Ground state of a quantum graph with three independent loops and seven Dirichlet ends

The wires are AB, AC, AD, BG, BI, CE, DG, EF, EH, FK, HI, HJ, JK, CO, DO, FO, GO, IO, JO, KO of length 1. On each, the Hamiltonian is −d²/dx². At an end marked O, ψ = 0. At the vertices A to K, ψ is continuous and its outgoing slopes add up to zero. Bound the lowest level λ₁.

Bounds are rounded outwards (lower ones down, upper ones up), and the tabulated energies are rounded up. Gaps come from the printed bounds.

The total length is 20, and every point has two routes to O that share no wire, so rearrangement onto an interval gives λ₁ ≥ π²/400 ≥ 0.0246.

The torsion function w solves −w″ = 1. Its vertex values, named after the vertices, obey Σ(own − neighbour's)/ℓ = Σℓ/2, summed over a vertex's wires, of lengths ℓ:

6A − 2B − 2C − 2D = 3
−2A + 6B − 2G − 2I = 3
−2A + 6C − 2E = 3
−2A + 6D − 2G = 3
−2C + 6E − 2F − 2H = 3
−2E + 6F − 2K = 3
−2B − 2D + 6G = 3
−2E + 6H − 2I − 2J = 3
−2B − 2H + 6I = 3
−2H + 6J − 2K = 3
−2F − 2J + 6K = 3

So (A, B, C, D, E, F, G, H, I, J, K) = (366, 366, 297, 267, 357, 249, 267, 357, 297, 249, 222)/112.

wire | ℓ | w, with x from the first end | maximum | ∫w | ∫w²
AB | 1 | 183/56 + x/2 − x²/2 | 95/28 at x = 1/2 | 3.3512 | 11.232
AC | 1 | 183/56 − 13x/112 − x²/2 | 3.268 at A | 3.0432 | 9.294
AD | 1 | 183/56 − 43x/112 − x²/2 | 3.268 at A | 2.9092 | 8.530
BG | 1 | 183/56 − 43x/112 − x²/2 | 3.268 at B | 2.9092 | 8.530
BI | 1 | 183/56 − 13x/112 − x²/2 | 3.268 at B | 3.0432 | 9.294
CE | 1 | 297/112 + 29x/28 − x²/2 | 51/16 at E | 3.0030 | 9.043
DG | 1 | 267/112 + x/2 − x²/2 | 2.509 at x = 1/2 | 2.4673 | 6.089
EF | 1 | 51/16 − 13x/28 − x²/2 | 51/16 at E | 2.7887 | 7.856
EH | 1 | 51/16 + x/2 − x²/2 | 53/16 at x = 1/2 | 157/48 | 10.700
FK | 1 | 249/112 + 29x/112 − x²/2 | 2.257 at x = 29/112 | 2.1860 | 4.785
HI | 1 | 51/16 − x/28 − x²/2 | 51/16 at H | 3.0030 | 9.043
HJ | 1 | 51/16 − 13x/28 − x²/2 | 51/16 at H | 2.7887 | 7.856
JK | 1 | 249/112 + 29x/112 − x²/2 | 2.257 at x = 29/112 | 2.1860 | 4.785
CO | 1 | 297/112 − 241x/112 − x²/2 | 2.652 at C | 1.4092 | 2.573
DO | 1 | 267/112 − 211x/112 − x²/2 | 2.384 at D | 1.2753 | 2.101
FO | 1 | 249/112 − 193x/112 − x²/2 | 2.223 at F | 1.1949 | 1.841
GO | 1 | 267/112 − 211x/112 − x²/2 | 2.384 at G | 1.2753 | 2.101
IO | 1 | 297/112 − 241x/112 − x²/2 | 2.652 at I | 1.4092 | 2.573
JO | 1 | 249/112 − 193x/112 − x²/2 | 2.223 at J | 1.1949 | 1.841
KO | 1 | 111/56 − 83x/56 − x²/2 | 1.982 at K | 1.0744 | 1.483

For a positive function, the least value of −w″/w is a lower bound (Barta), so λ₁ ≥ 1/max w ≥ 0.2947. As a trial state, w gives λ₁ ≤ ∫w/∫w² ≈ 45.783/121.55, at most 0.3767.

Grounding one more vertex (ψ = 0 there) gives a lowest level of at most λ₂. The new torsion function peaks at 2.658 for A, 2.658 for B, 2.522 for C, 3.015 for D, 2.729 for E, 3.145 for F, 3.015 for G, 2.729 for H, 2.522 for I, 3.145 for J and 3.240 for K. With C grounded it has A = 663/343, B = 123/49, D = 1227/686, E = 1299/686, F = 582/343, G = 663/343, H = 852/343, I = 1485/686, J = 1299/686, K = 582/343 and peaks on BI, so Barta gives λ₂ ≥ 0.396.

The energy of w is 45.783/121.55 ≈ 0.37666, and its variance is 20/121.55 − 0.37666² ≈ 0.02267. Temple's bound is 0.37666 − 0.02267/(0.396 − 0.37666), which leaves nothing. Each further step solves −v″ = w and replaces w by v. The table gives its energy and variance, and Temple's bound both with λ₂ ≥ 0.396 and with λ₂ ≥ 0.707, which an exact count of levels proves.

step | upper | variance | lower, with 0.396 | with 0.707 | smaller gap/upper | time so far
1 | 0.3767 | 0.02267 | no bound | 0.3080 | 18% | <1 ms
2 | 0.3714541 | 0.000327 | 0.35813 | 0.37047 | 0.26% | 3 ms
3 | 0.371082 | 3.82×10⁻⁵ | 0.36954 | 0.37096 | 0.033% | 5 ms
4 | 0.3710146 | 8.013×10⁻⁶ | 0.370693 | 0.370990 | 0.0066% | 7 ms